Choosing moments to bound the energy of 1,3,5-triphenylbenzene in the Hubbard model

The molecule is C₂₄H₁₈, with the SMILES c1ccc(-c2cc(-c3ccccc3)cc(-c3ccccc3)c2)cc1. Its 24 carbons, numbered in that order, have one π orbital each, and the 27 bonds are 1–2–…–13, 14–15–…–21, 23–24, 1–24, 4–23, 5–22, 7–14, 8–13, 15–22 and 16–21. The Hamiltonian is H = −Σ tᵢⱼhᵢⱼ + U Σ nᵢ↑nᵢ↓, where hᵢⱼ = Σσ (c†ᵢσ cⱼσ + h.c.) hops along a bond. The hopping tᵢⱼ is 0.9 on 4–5, 7–8 and 15–16, and 1 on the other bonds, with U = 2.

E₀ is the lowest energy of this finite lattice model with 24 π electrons. Which of nine families of constraints raise a lower bound on it most cheaply?

Bounds are rounded outwards (lower ones down, upper ones up). Unless stated otherwise, gaps and percentages come from the printed numbers.

The Hückel levels are ±2.3668, ±2.1065 (twice), ±1.8324, ±1.3776 (twice), ±1 (three times), ±0.9223 and ±0.6892 (twice), so 24 free electrons close a shell below a gap of 1.3784, at a total of −32.94. With the interaction, the best determinant found gives E₀ ≤ −20.9361, and a matrix-product state of bond dimension 200 gives E₀ ≤ −22.4980. Their difference, 1.5619, serves as the correlation energy.

A ground state makes the matrix ⟨A†B⟩ positive semidefinite for A, B in any list of operators, and has ⟨A†(Σnᵢ − 24)⟩ = 0, so the least ⟨H⟩ under these conditions is a lower bound. The first list has 1, cᵢσ, nᵢ, nᵢ↑nᵢ↓, cᵢ↑cᵢ↓, the spins Sᵢ and their adjoints. Averaging over spin rotations, particle–hole conjugation and the 48 permutations of the atoms that preserve H leaves 181 unknown moments, and the bound is −32.9362, which up to rounding is no better than dropping the interaction. No state has the optimal moments found. They make atom 5 empty, single and double with probabilities p₀ = 0.000, p₁ = 1.000 and p₂ = 0.000, for which Cauchy–Schwarz limits √(⟨h₄₅⟩² + ⟨h₅₆⟩² + ⟨h₅,₂₂⟩²) to √(8p₁)(√p₀ + √p₂) = 0.00, yet they have √(0.672² + 1.260² + 1.260²) = 1.90.

At atom 4 the equations of motion are
  [c₄↑, H] = −c₃↑ − 0.9c₅↑ − c₂₃↑ + 2n₄↓c₄↑,
  [n₄↓c₄↑, H] = 2n₄↓c₄↑ − (n₄↓c₃↑ − S⁻₄c₃↓ + c†₃↓c₄↑c₄↓) − 0.9(n₄↓c₅↑ − S⁻₄c₅↓ + c†₅↓c₄↑c₄↓) − (n₄↓c₂₃↑ − S⁻₄c₂₃↓ + c†₂₃↓c₄↑c₄↓).
They suggest some of these nine candidates, each taken together with adjoints, spin-rotated images and i ↔ j:
- Hubbard operators: nᵢ↓cᵢ↑ on the 24 atoms
- bond hops: c†ᵢσ cⱼσ′ on the 27 bonds
- spin-dressed electrons: Sᶻᵢcⱼ↑ + S⁻ᵢcⱼ↓ on the 27 bonds
- charge-dressed electrons: nᵢcⱼ↑ on the 27 bonds
- spin-dressed Hubbard operators: Sᶻᵢ(nⱼ↓ − ½)cⱼ↑ + S⁻ᵢ(nⱼ↑ − ½)cⱼ↓ on the 27 bonds
- distant pairs: cᵢσ cₖσ′ on the 36 pairs i, k two bonds apart
- two-site density matrices: ρ ⪰ 0 on the 27 bonds
- three-site density matrices: ρ ⪰ 0 on the 36 connected triples
- stationarity conditions: ⟨[H, A†B]⟩ = 0, true of any eigenstate, for A and B of the form cᵢ↑ or nᵢ↓cᵢ↑

Each round tries every candidate left. The table gives the share of the remaining gap that it closes, and in brackets the moments that it adds. Of those that close at least 2% and a third of the round's largest share, the best per added moment is kept. A row ends when its family is kept. Nothing tried in round 6 reaches 2%, so we stop there. Figures for sets whose bounds aren't printed use unrounded values.

candidate | round 1 | round 2 | round 3 | round 4 | round 5 | round 6
Hubbard operators | 92% (51)
bond hops | 82% (206) | 0% (206) | 3% (198) | 9% (198) | 0% (170) | 0.1% (170)
spin-dressed electrons | 0% (129) | 55% (186)
charge-dressed electrons | 55% (129) | 25% (186) | 5% (294) | 5% (402) | 3% (370)
spin-dressed Hubbard operators | 0% (141) | 25% (186) | 22% (290)
distant pairs | 0% (239) | 0% (227) | 0.1% (227) | 1% (227) | 0% (219) | 0% (219)
two-site density matrices | 28% (5) | 0% (0) | 0% (0) | 5% (0) | 0% (0) | 0% (0)
three-site density matrices | 68% (241) | 12% (224) | 6% (192) | 19% (164)
stationarity conditions | 0% (62) | 0% (48) | <0.1% (48) | 0.1% (48) | 0.3% (40) | 0.3% (40)

round | added | moments | largest block | seconds for the kept set | E₀ ≥ | gap/correlation energy
1 | Hubbard operators | 232 | 24 | 0.1 | −23.3713 | 56%
2 | spin-dressed electrons | 418 | 46 | 0.2 | −22.8939 | 25%
3 | spin-dressed Hubbard operators | 708 | 68 | 0.8 | −22.8081 | 20%
4 | three-site density matrices | 872 | 68 | 1.4 | −22.7497 | 16%
5 | charge-dressed electrons | 1242 | 90 | 4.3 | −22.7417 | 16%

The spin-dressed electrons work together with the Hubbard operators: they raise the bound by under 0.001 in round 1, but by 0.4774 in round 2. Once the Hubbard operators are in, the gain from bond hops falls from 8.544 to under 0.001. Leaving one family out of the final set multiplies its gap by 3.8 (Hubbard operators), 1.75 (spin-dressed electrons), 1.31 (spin-dressed Hubbard operators), 1.21 (three-site density matrices) and 1.03 (charge-dressed electrons).

Here are some uncertified moments of the optima found, beside the symmetry-averaged trial state's. Spin correlations are left out where the energy needn't fix them yet.

moment | round 1 | round 2 | round 5 | trial state
⟨n₁↑n₁↓⟩ | 0.152 | 0.168 | 0.174 | 0.181
⟨n₂↑n₂↓⟩ | 0.156 | 0.170 | 0.176 | 0.181
⟨n₃↑n₃↓⟩ | 0.150 | 0.167 | 0.173 | 0.181
⟨n₄↑n₄↓⟩ | 0.162 | 0.179 | 0.185 | 0.191
⟨n₅↑n₅↓⟩ | 0.163 | 0.180 | 0.185 | 0.192
⟨n₆↑n₆↓⟩ | 0.143 | 0.162 | 0.169 | 0.181
⟨h₁₂⟩ | 1.231 | 1.242 | 1.248 | 1.254
⟨h₂₃⟩ | 1.262 | 1.271 | 1.274 | 1.277
⟨h₃₄⟩ | 1.155 | 1.176 | 1.185 | 1.200
⟨h₄₅⟩ | 0.709 | 0.683 | 0.675 | 0.628
⟨h₅₆⟩ | 1.161 | 1.181 | 1.188 | 1.205
⟨S₁·S₂⟩ | – | −0.260 | −0.247 | −0.236
⟨S₂·S₃⟩ | – | −0.269 | −0.257 | −0.245
⟨S₃·S₄⟩ | – | −0.234 | −0.221 | −0.212
⟨S₄·S₅⟩ | – | −0.106 | −0.076 | −0.052
⟨S₅·S₆⟩ | – | −0.240 | −0.224 | −0.214

With the multipliers checked in interval arithmetic, the families kept give −22.7417 ≤ E₀ ≤ −22.4980. For other values of U, here is the bracket with the first list and Hubbard operators, and the share of it that one more family closes.

U | 1 | 4 | 8 | 16
E₀ ≤ | −27.291 | −15.332 | −8.573 | −4.438
E₀ ≥ | −27.573 | −17.515 | −11.239 | −6.285
bond hops | 0% | 0% | 0% | 0%
spin-dressed electrons | 47% | 50% | 51% | 55%
charge-dressed electrons | 24% | 22% | 19% | 16%
spin-dressed Hubbard operators | 21% | 30% | 47% | 57%
distant pairs | 0% | 0% | 0% | 0%
two-site density matrices | 0% | 0% | 0% | 0%
three-site density matrices | 8% | 17% | 29% | 43%
stationarity conditions | 0% | 0% | 0% | 0%